Choosing N-representability conditions beyond P, Q and G: 10 electrons in 8 orbitals of cyanic acid with its C–O–H angle at 135°

Cyanic acid (CHNO, SMILES OC#N), with its C–O–H angle set to 135°. It lies in the xy plane. Bond lengths in Å: O–C 1.28; C–N 1.14. We keep 10 electrons in 8 localized RHF/6-31G* orbitals, and freeze the other 12. Filled in the mean field: 1 = σ(O–C), 2 = pz(O), 3 = sp(N), 4 = π(C–N), 5 = πz(C–N). Empty: 6 = π*(C–N), 7 = πz*(C–N), 8 = σ*(O–C).

H = Σ h_pq E_pq + ½ Σ (pq|rs)(E_pq E_rs − δ_qr E_ps), where E_pq = a_p†a_q + b_p†b_q, and a and b annihilate up and down electrons. Our bounds are for this finite model, defined by these rounded integrals, with h_pq = h_qp, (pq|rs) = (qp|rs) = (rs|pq) and all others zero. Repulsion integrals under 10 were replaced by their mean field. All energies are in millihartree.
h11 = −5239, h22 = −4104, h33 = −4123, h44 = −4211, h55 = −4221, h66 = −3961, h77 = −3940, h88 = −3931, h13 = −21, h14 = −9, h18 = −60, h25 = −82, h27 = −65, h38 = 3, h46 = 38, h57 = 25, h68 = −24
(11|11) = 873, (11|22) = 656, (11|33) = 238, (11|44) = 366, (11|55) = 358, (11|66) = 429, (11|77) = 441, (11|88) = 770, (22|22) = 742, (22|33) = 200, (22|44) = 276, (22|55) = 275, (22|66) = 324, (22|77) = 347, (22|88) = 604, (33|33) = 759, (33|44) = 485, (33|55) = 496, (33|66) = 494, (33|77) = 479, (33|88) = 262, (44|44) = 541, (44|55) = 499, (44|66) = 530, (44|77) = 487, (44|88) = 398, (55|55) = 548, (55|66) = 493, (55|77) = 525, (55|88) = 390, (66|66) = 553, (66|77) = 507, (66|88) = 458, (77|77) = 545, (77|88) = 468, (88|88) = 742
(12|12) = 69, (14|14) = 12, (15|15) = 10, (16|16) = 20, (17|17) = 20, (18|18) = 182, (27|27) = 43, (28|28) = 31, (34|34) = 40, (35|35) = 43, (36|36) = 57, (37|37) = 54, (45|45) = 22, (46|46) = 149, (47|47) = 15, (48|48) = 17, (56|56) = 15, (57|57) = 145, (58|58) = 15, (67|67) = 21, (68|68) = 36, (78|78) = 38
(11|13) = 13, (11|18) = 92, (11|25) = 34, (11|27) = −46, (11|38) = 27, (11|46) = 115, (11|57) = 113, (22|13) = 12, (22|18) = 156, (22|25) = 16, (22|27) = −108, (22|38) = 22, (22|46) = 66, (22|57) = 68, (33|18) = −35, (33|25) = −32, (33|27) = 53, (33|38) = −43, (33|46) = −163, (33|57) = −162, (44|18) = −67, (44|27) = 44, (44|38) = −11, (44|46) = −32, (44|57) = −28, (55|18) = −66, (55|25) = −10, (55|27) = 52, (55|38) = −13, (55|46) = −36, (55|57) = −41, (66|18) = −66, (66|27) = 37, (66|46) = −14, (66|57) = −14, (77|18) = −63, (77|27) = 40, (88|18) = 50, (88|25) = 29, (88|27) = −35, (88|38) = 22, (88|46) = 118, (88|57) = 116
(12|15) = 14, (12|28) = 31, (12|58) = −13, (12|78) = −31, (13|18) = 11, (14|16) = 14, (14|48) = −13, (14|68) = −19, (15|17) = 13, (15|58) = −12, (15|78) = −18, (16|48) = −16, (16|68) = −23, (17|28) = −13, (17|58) = −15, (17|78) = −23, (18|27) = −64, (18|46) = −28, (18|57) = −27, (25|46) = 25, (25|57) = 30, (27|46) = −10, (34|36) = −44, (35|37) = −44, (38|46) = 19, (38|57) = 19, (45|67) = 19, (46|57) = 118, (47|56) = 15, (48|68) = 23, (58|78) = 22

How cheaply can we bound the energy E of the lowest singlet to within 1.5? The variational 2-RDM (two-electron reduced density matrix) lower bound, or bootstrap, is a semidefinite program. Its unknowns are the one- and two-body moments (expectation values), and it minimizes ⟨H⟩ under conditions that the true state meets. The moments that it finds, the minimizer, need not be those of any state. They can be taken real, and averaged over spin rotations and the changes of orbitals' signs that leave H unchanged. We start with the sum rules ⟨N⟩ = 10, ⟨E_pq N⟩ = 10⟨E_pq⟩ and ⟨S²⟩ = 0, and with ⟨O†O⟩ ≥ 0 for every O that removes two electrons (the P condition), adds two (Q) or moves one (G). At each step we try further conditions, going on to larger ones, up to a limit, if none gains much. We shortlist them by their results, and from that list keep the cheapest that meets the target, or else the cheapest that gains at least three quarters as much as the best.

For orbital 1, say, α1 = a1†a1, β1 = b1†b1, α1′ = 1 − α1, n1 = E11, m1 = 2 − n1, S1 is its spin, and z1 and s1 project on zero and single occupation. A configuration lists the number of electrons in each orbital. The upper bound comes from a truncated configuration-interaction (CI) trial state, here multireference CISD (up to two electrons moved from 22222000, 22211110 or 22202200), at −25424.10. Its main configurations, with their weights rounded down, are 22222000 93.8%, 22211110 2.0%, 22202200 1.3%, 22220020 1.2%, 02222002 0.39%, 11222011 0.22%. We build several such states with the help of full CI, which is affordable here, and pick one with a small error. Full CI also guides the search, by showing how much is left to gain. Numbers are computed in floating point unless they are called proved. Proved bounds are rounded outwards. Unproved energies and gains can be off by 1 in their last digit, as we round them so that they add up. Working uses the printed numbers, an expectation value given without working uses the unrounded moments, and a 0 may be a small number rounded.

Step 1. P, Q and G give −25433.56, which leaves a gap of 9.46. We show a few of the moments, rounded, in units of 10⁻⁴. We mostly pick ones that differ a lot from the trial state's, or that a test below depends on.
moment | meaning | trial state | minimizer
z1 | σ(O–C) empty | 42 | 63
m1n6 | holes in σ(O–C) times electrons in π*(C–N) | 15 | 232
m1n8 | holes in σ(O–C) times electrons in σ*(O–C) | 200 | 281
n6n8 | electrons in π*(C–N) times electrons in σ*(O–C) | 17 | 184
E81² | a pair from σ(O–C) to σ*(O–C) | −1265 | −1438
E41E86 | electrons from σ(O–C) to π(C–N) and from π*(C–N) to σ*(O–C) | 106 | 172
E64E75 | electrons from π(C–N) to π*(C–N) and from πz(C–N) to πz*(C–N) | −2732 | −2955
Against the trial state, the minimizer changes the terms of H that move no electrons by +13.3. Among the others, it saves most on moving two electrons from π(C–N) and πz(C–N) to π*(C–N) and πz*(C–N) (−5.4), then a pair from σ(O–C) to σ*(O–C) (−3.2), then a pair from πz(C–N) to πz*(C–N) (−2.7).
With K = n6 + n7 + n8 electrons excited, ⟨K(K − 1)⟩/⟨K⟩ would be 1 for double excitations alone. It is 1.09 in the trial state and 1.66 in the minimizer, whose excitations come in larger bunches.

Erdahl's T1 condition is ⟨O†O + OO†⟩ ≥ 0 for any sum O of products of three annihilators. The three-body terms cancel. T2 is like T1, but for products of a creator followed by two annihilators. The negative eigenvalues of the whole T1 matrix, over spin orbitals, add up to −1119 in those units, with most weight on products of the orbitals 168 (13%), 178 (6%), 446 (4%) and 167 (4%). Those of T2 add up to −8726, led by 4†18 (3%), 6†46 (2%), 4†16 (2%) and 1†18 (1%).

To find the numbered tests, we scan thousands of simple inequalities at the minimizer, and pick a few that it breaks, favouring short ones with a large estimated gain.

(1) X = α6 + α8 − α1′ takes integer values, so X(X − 1) ≥ 0.
⟨½X(X − 1)⟩ = ⟨α1′ − α1′α6 − α1′α8 + α6α8⟩ = 77 − 61 − 77 + 48 = −13, which is impossible. The trial state gives 3.1.

(2) This tests the amplitude for moving two electrons from σ(O–C) and π*(C–N) to π(C–N) and σ*(O–C) with the T2 operators u = b1†a1a8 and v = b4†a1a6, writing (u,v) for ⟨u†v + vu†⟩.
(u,u) = ⟨α1β1′α8 + α1′β1α8′⟩ = ⟨α1′ − α1′β1′ − α1′α8 + β1′α8⟩ = 77 − 63 − 77 + 64 = 1
(v,v) = ⟨α1β4′α6 + α1′β4α6′⟩ = ⟨α1′ − α1′β4′ − α1′α6 + β4′α6⟩ = 77 − 36 − 61 + 189 = 169
(u,v) = ⟨−a8†b4†b1a6⟩ = −52
For O = 4u + v, (O,O) = 16(1) + 169 + 8(−52) = −231, which is impossible. The trial state gives 109.

T2′ extends T2 by letting each of its two squares add its own single annihilators, on any of the same orbitals, to O. Braces limit O to some orbitals. Three sets in braces give the orbitals for each of O's three factors. Doublet or quartet limits O to that spin. We can ask that a few orbitals have a positive reduced density matrix, with only the electron numbers and spins that the other orbitals can complete. Its higher moments are new unknowns, shared with any other condition on those orbitals.
A condition's cost is its number of Lagrange multipliers: one for an equation or inequality, and r(r + 1)/2 for each spin block with r rows, which makes 6304 for P, Q and G. Its least eigenvalue is that of its matrix at the current minimizer, in the moments' units, with a row for each distinct product of operators. Its gain is the rise in the bound when we add it and solve again. A density matrix has a row for each allowed state. Higher moments are chosen to make the least eigenvalue as large as possible, even where kept conditions share them.
To search for good orbitals for a type of condition, we estimate the gains of many choices, solve with up to three of the most promising, and list the best. Other candidates may just take the orbitals of a numbered test. In all we solve with 13 conditions, and list 8.
condition | cost | least eigenvalue | gain
(1) for every choice of orbitals | 56 | – | 0.07
T2′ on {3,8} | 81 | −2.1 | 0.03
density matrix of {1,6,8} | 105 | −1.6 | 0.38
quartet T1 on {1,2,3,4,6,8} | 210 | −15 | 0.13
T2 on {1,3,4,5}†{1}{1,6,8} | 246 | −25 | 0.44
T1 on {1,8}{1,4,8}{1,3,4,6} | 328 | −33 | 0.51
T1 on {1,3,4,6,8} | 875 | −37 | 0.89
density matrix of {1,4,6,8} | 902 | −1.2 | 2.09
We keep the density matrix of {1,4,6,8}, and the gap falls to 7.37.

Step 2. The unit is now 10⁻⁵.
moment | meaning | trial state | minimizer
z3 | sp(N) empty | 271 | 368
m2m4 | holes in pz(O) times holes in π(C–N) | 93 | 994
m2n6 | holes in pz(O) times electrons in π*(C–N) | 94 | 1316
S3·S6 | spin correlation of sp(N) and π*(C–N) | 0 | 45
E64E75 | electrons from π(C–N) to π*(C–N) and from πz(C–N) to πz*(C–N) | −27317 | −28977
⟨K(K − 1)⟩/⟨K⟩ is 1.53, against 1.09 in the trial state.

The negative eigenvalues of T1 add up to −7151, led by 268 (8%), 577 (5%), 567 (4%) and 128 (4%). Those of T2 add up to −63258, led by 4†26 (2%), 2†45 (2%), 4†28 (2%) and 5†28 (2%).

(3) W = 2 S3·S8 − S3·S6 vanishes unless sp(N) has an unpaired electron. If only orbital 8 has one too, W ≥ −3/2, and if only 6 has, W ≥ −¼. If both have, W is ¼ in the quartet and −¼ ± ½√7 in the doublets. So, rounding down, W ≥ −(13/8) s3.
⟨(13/8) s3 + 2 S3·S8 − S3·S6⟩ = (13/8)(41) + 2(−70) − 45 ≈ −118, which is impossible. The trial state gives 9.2.

(4) X = β3′ + α8 − α3′ takes integer values, so X(X − 1) ≥ 0.
⟨½X(X − 1)⟩ = ⟨α3′ − α3′β3′ − α3′α8 + β3′α8⟩ = 389 − 368 − 226 + 179 = −26, which is impossible. The trial state gives 0.2.

(5) This tests the amplitude for moving two electrons from sp(N) and πz*(C–N) to πz(C–N) and σ*(O–C) with the T2 operators u = b3†a3b7, v = a1†a3a7 and w = b3†b5a8.
(u,u) = ⟨α3β3′β7 + α3′β3β7′⟩ = ⟨α3′ − α3′β3′ − α3′β7 + β3′β7⟩ = 389 − 368 − 228 + 219 = 12
(v,v) = ⟨α1′α3α7 + α1α3′α7′⟩ = ⟨α3′ − α1′α3′ + α1′α7 − α3′α7⟩ = 389 − 203 + 209 − 219 = 176
(w,w) = ⟨β3′β5α8 + β3β5′α8′⟩ = ⟨β5′ − β3′β5′ + β3′α8 − β5′α8⟩ = 2817 − 75 + 179 − 93 = 2828
(u,v) = ⟨a7†b3†b7a1⟩ = 48
(u,w) = ⟨−a8†b5†b7a3⟩ = −498
(v,w) = 0
For O = 6u − v + w, (O,O) = 36(12) + 176 + 2828 − 12(48) + 12(−498) − 2(0) = −3116, which is impossible. The trial state gives 1114.

We solve with 21 conditions, and list 12. From a long list like this one we also drop some at random, but never the best of all.
condition | cost | least eigenvalue | gain
(4) alone | 1 | – | 0.06
(3) alone | 1 | – | 0.08
(5) with any coefficients | 6 | −83 | 0.13
(4) for every choice of orbitals | 56 | – | 0.06
density matrix of {3,6,8} | 105 | −5.6 | 0.11
quartet T1 on {1,2,3,4,6,8} | 210 | −57 | 0.08
T1 on {1,8}{1,5,7}{1,2,3,5,8} | 846 | −152 | 0.38
T1 on {1,2,5,7,8} | 875 | −119 | 0.42
T1 on {1,3,4,6,8} | 875 | −77 | 0.08
density matrices of {1,5,7,8} and {4,5,6,7} | 1804 | −8.2 | 1.45
T1 on {2,3,4,5,6,7} | 2695 | −330 | 0.35
T2′ on {2,4,5,6,7}†{4,5}{4,5,6,7} | 2810 | −397 | 0.60
The last addition has cut the gain of T1 on {1,3,4,6,8} from 0.89 to 0.08. We keep the density matrices of {1,5,7,8} and {4,5,6,7}, and the gap falls to 5.92.

Step 3. The unit is now 10⁻⁴.
moment | meaning | trial state | minimizer
z3 | sp(N) empty | 27 | 40
m1m3 | holes in σ(O–C) times holes in sp(N) | 0 | 72
n6n8 | electrons in π*(C–N) times electrons in σ*(O–C) | 17 | 105
S3·S8 | spin correlation of sp(N) and σ*(O–C) | −5 | −12
E64E75 | electrons from π(C–N) to π*(C–N) and from πz(C–N) to πz*(C–N) | −2732 | −2847
⟨K(K − 1)⟩/⟨K⟩ is 1.36, against 1.09 in the trial state.

The negative eigenvalues of T1 add up to −373, led by 367 (15%), 378 (10%), 278 (8%) and 148 (5%). Those of T2 add up to −3910, led by 3†37 (2%), 1†37 (2%), 4†37 (2%) and 3†36 (2%).

(6) The spin of sp(N) can't pair fully with pz(O) and σ*(O–C) at once. They have spin j ≤ 1, and its product with a spin ½ is at least −(j + 1)/2. So S3·(S2 + S8) ≥ −s3.
⟨s3 + S2·S3 + S3·S8⟩ = 7 + (−3) + (−12) = −8, which is impossible. The trial state gives 1.8. Mixing in 8/9.8 ≈ 82% of the trial state would repair it, so alone it can close at most that much of the gap.

We solve with 18 conditions, and list 12.
condition | cost | least eigenvalue | gain
(6) alone | 1 | – | 0.09
density matrix of {2,3,8} | 105 | −0.32 | 0.21
density matrices of {1,3,8}, {2,3,8}, {3,4,8} and {3,7,8} | 420 | −0.81 | 0.55
T2 on {3,8}†{3,8}{2,3,5,7} | 570 | −17 | 0.66
T2′ on {3,7,8} | 606 | −9.1 | 0.24
T1 on {1,2,3,5,7,8} | 2695 | −13 | 0.39
T2′ on {3,5,7,8} | 2928 | −18 | 0.62
T2 on {3,4,8}†{3,7,8}{2,3,4,5,6} | 4731 | −16 | 0.69
T1 on {1,2,3,5,6,7,8} | 6958 | −14 | 0.49
T2′ on {3,4,5,7,8} | 10455 | −20 | 0.69
T2′ on {1,2,3,5,8}†{3,7,8}{1,2,3,5,8} | 11983 | −21 | 1.33
all of T1 | 15792 | −17 | 1.18
We keep T2′ on {1,2,3,5,8}†{3,7,8}{1,2,3,5,8}, and the gap falls to 4.59.

Step 4.
moment | meaning | trial state | minimizer
n6 | electrons in π*(C–N) | 556 | 608
n7 | electrons in πz*(C–N) | 569 | 621
n6n8 | electrons in π*(C–N) times electrons in σ*(O–C) | 17 | 84
E75² | a pair from πz(C–N) to πz*(C–N) | −2265 | −2360
E64E75 | electrons from π(C–N) to π*(C–N) and from πz(C–N) to πz*(C–N) | −2732 | −2850
Against the trial state, the minimizer changes the terms of H that move no electrons by +9.0. Among the others, it saves most on moving two electrons from π(C–N) and πz(C–N) to π*(C–N) and πz*(C–N) (−2.9), then a pair from πz(C–N) to πz*(C–N) (−1.4), then two electrons from σ(O–C) and pz(O) to πz*(C–N) and σ*(O–C) (−1.3).
⟨K(K − 1)⟩/⟨K⟩ is 1.25, against 1.09 in the trial state.

The negative eigenvalues of T1 add up to −182, led by 367 (8%), 278 (7%), 466 (6%) and 277 (6%). Those of T2 add up to −1840, led by 4†46 (2%), 4†37 (2%), 6†46 (2%) and 3†36 (2%).

condition | cost | least eigenvalue | gain
density matrices of {1,2,3}, {3,4,6}, {3,4,8} and {3,6,8} | 420 | −0.28 | 0.05
quartet T1 | 1596 | −3.1 | 0.00
T2 on {2,3,4,5,6,7}†{4,6,7}{2,3,4,5,6} | 14874 | −8.7 | 0.24
all of T1 | 15792 | −11 | 0.49
T2′ on {2,3,4,5,6,7,8}†{2,3,4,6}{1,4,5,6,7} | 43186 | −28 | 0.85
We keep T2′ on {2,3,4,5,6,7,8}†{2,3,4,6}{1,4,5,6,7}, and the gap falls to 3.74.

In one more step we solve with 3 conditions, but the one that we would keep narrows the gap by only 7%. We stop without it.

These four additions cost 57875, and fall short of the target. Leaving out each addition in turn would lose 0.88, 0.50, 0.52 and 0.85. For comparison, P, Q and G would leave 5.70 with all of T1 at a cost of 15792, or 1.46 with all of T2′ at a cost of 164856.

For the conditions that we kept, the Lagrange multipliers write H as a constant plus terms with nonnegative expectation values (a sum-of-squares certificate, too long to print). Rounding them and the trial state, checking in exact arithmetic and rounding the result outwards proves −25427.85 ≤ E ≤ −25424.10.
Evaluating the certificate in the trial state shows where the remaining gap is, rounded so as to add up: 0.16 in P, 0.59 in Q, 1.38 in G, 0.26 in the density matrix of {1,4,6,8}, 0.37 in the density matrices of {1,5,7,8} and {4,5,6,7}, 0.39 in T2′ on {1,2,3,5,8}†{3,7,8}{1,2,3,5,8} and 0.59 in T2′ on {2,3,4,5,6,7,8}†{2,3,4,6}{1,4,5,6,7}. Full CI gives −25424.82, so 0.72 of the gap is the trial state's own error.